A one-dimensional atom A₂BC with contact forces

The real line holds two bosons A of mass 3 and charge −1, one particle B of mass 1 and charge −1 and a fixed centre C of charge 2. H = Σpᵢ²/2mᵢ + Σgᵢⱼδ(xᵢ − xⱼ) over six pairs (ħ = 1), with the charges' products g(AA) = 1, g(AB) = 1, g(AC) = −2 and g(BC) = −2. Is A₂BC stable, and where is the bottom E of its spectrum?

Decimal bounds are rounded outwards (lower ones down, upper ones up). Percentages come from the printed bounds.

A pair of reduced mass μ has the cusp exp(−κ|x|), with κ = −μg: κ(AA) = −1 × 3/2 = −3/2, κ(AB) = −1 × 3/4 = −3/4, κ(AC) = 2 × 3 = 6 and κ(BC) = 2 × 1 = 2. So AC is bound at −½ × 6 × 2 = −6 and BC is bound at −½ × 2 × 2 = −2.

Share each particle's kinetic energy equally among its attractive pairs (one for A, one for B), which then have reduced masses μ(AC) = 3 and μ(BC) = 1. Dropping the AA and AB repulsion leaves E ≥ −Σμg²/2 = −14.

Barta: E is at least the least Hψ/ψ of any positive ψ. The product ψ of the six cusps cancels every δ, and decays in each gap at the rate a = Σκ of the pairs spanning it. With vᵢ = −∂ᵢ ln ψ/mᵢ, the six orderings up to reflection have
ordering | a | v | Hψ/ψ = −Σ½mv² | probability, rounded to sum to 1
AABC | 15/4, 21/2, 14 | −5/4, −9/4, −7/2, 0 | −75/32 − 243/32 − 49/8 = −257/16 | 0.0098
AACB | 15/4, 21/2, 1/2 | −5/4, −9/4, 0, 1/2 | −75/32 − 243/32 − 1/8 = −161/16 | 0.2732
ABAC | 15/4, 23/4, 14 | −5/4, −2, −11/4, 0 | −75/32 − 2 − 363/32 = −251/16 | 0.0178
ABCA | 15/4, 23/4, 15/4 | −5/4, −2, 0, 5/4 | −75/32 − 2 − 75/32 = −107/16 | 0.0665
ACAB | 15/4, 23/4, 1/2 | −5/4, 0, 7/4, 1/2 | −75/32 − 147/32 − 1/8 = −113/16 | 0.4990
BAAC | 1/2, 23/4, 14 | −1/2, −7/4, −11/4, 0 | −1/8 − 147/32 − 363/32 = −257/16 | 0.1337
The least value, in AABC and BAAC, proves E ≥ −257/16 = −16.0625. The probabilities go as 1/Πa, and averaging with their unrounded values gives E ≤ −146149/15712 ≤ −9.3017.

The v need not be a gradient. Squaring ∂ᵢ + mᵢvᵢ proves E ≥ −max Σ½mv² whenever the separation speeds of two neighbours, before and after their exchange, add up to at least −2g: −2 for AA, −2 for AB, 4 for AC and 4 for BC. The centre C keeps v = 0. The optimum rounds to this, with v reversed and negated in mirror images.
ordering | v | Σ½mv²
AABC | −0.58, −1.58, −3.3, 0 | 9.6942
AACB | −1.2, −2.2, 0, 0.7 | 9.665
ABAC | −0.8, −1.88, −2.16, 0 | 9.7256
ABCA | −1.32, −2, 0, 1.84 | 9.692
ACAB | −1.78, 0, 1.8, 0.48 | 9.7278
BAAC | −0.3, −1.22, −2.22, 0 | 9.6702
In ACAB, for instance, AC has 1.78 + 2.22 = 4 with CAAB, CA has 1.8 + 2.2 = 4 with AACB and AB has −1.32 − 0.68 = −2 with ACBA. Hence E ≥ −9.7278.

For an upper bound, let the rate in a gap depend freely on the two groups that it separates: a = 4.4 for A–ABC, 0.47 for B–A₂C, 12.7 for C–A₂B, 10.8 for A₂–BC and 5.7 for AB–AC.
ordering | probability | v | Σ½mv² | contacts Σga
AABC | 0.0096 | −22/15, −32/15, −1.9, 0 | 11.86 | 4.4 + 10.8 − 25.4 = −10.2
AACB | 0.2590 | −22/15, −32/15, 0, 0.47 | 10.16 | 4.4 − 21.6 − 0.94 = −18.14
ABAC | 0.0182 | −22/15, −1.3, −7/3, 0 | 12.24 | 4.4 + 5.7 − 25.4 = −15.3
ABCA | 0.0524 | −22/15, −1.3, 0, 22/15 | 7.298 | 4.4 − 11.4 − 8.8 = −15.8
ACAB | 0.4908 | −22/15, 0, 523/300, 0.47 | 7.896 | −8.8 − 11.4 + 0.47 = −19.73
BAAC | 0.1700 | −0.47, −523/300, −7/3, 0 | 12.84 | 0.47 + 5.7 − 25.4 = −19.23
The unrounded entries give E ≤ −9.4464, and sums of 3, 8 and 24 such functions, with identical particles told apart and then symmetrized, give −9.4814, −9.5179 and −9.5473 (1.5 s).

Against E ≤ −9.5473, relative gaps are 47% for shared kinetic energy, 68% for Barta and 1.6% for the unrounded v, whose bound is −9.6970 (70 ms). Dropping the AA repulsion lowers that to −12.087. Dropping the AB repulsion lowers that to −11.553.

The same bound on the fragments gives thresholds of at least −9.5664 for B + A₂C, at least −6.8040 for A + ABC, −6 for AB + AC, −2 for A₂ + BC and 0 for C + A₂B. The upper bound is not below the value for B + A₂C, so stability is left open.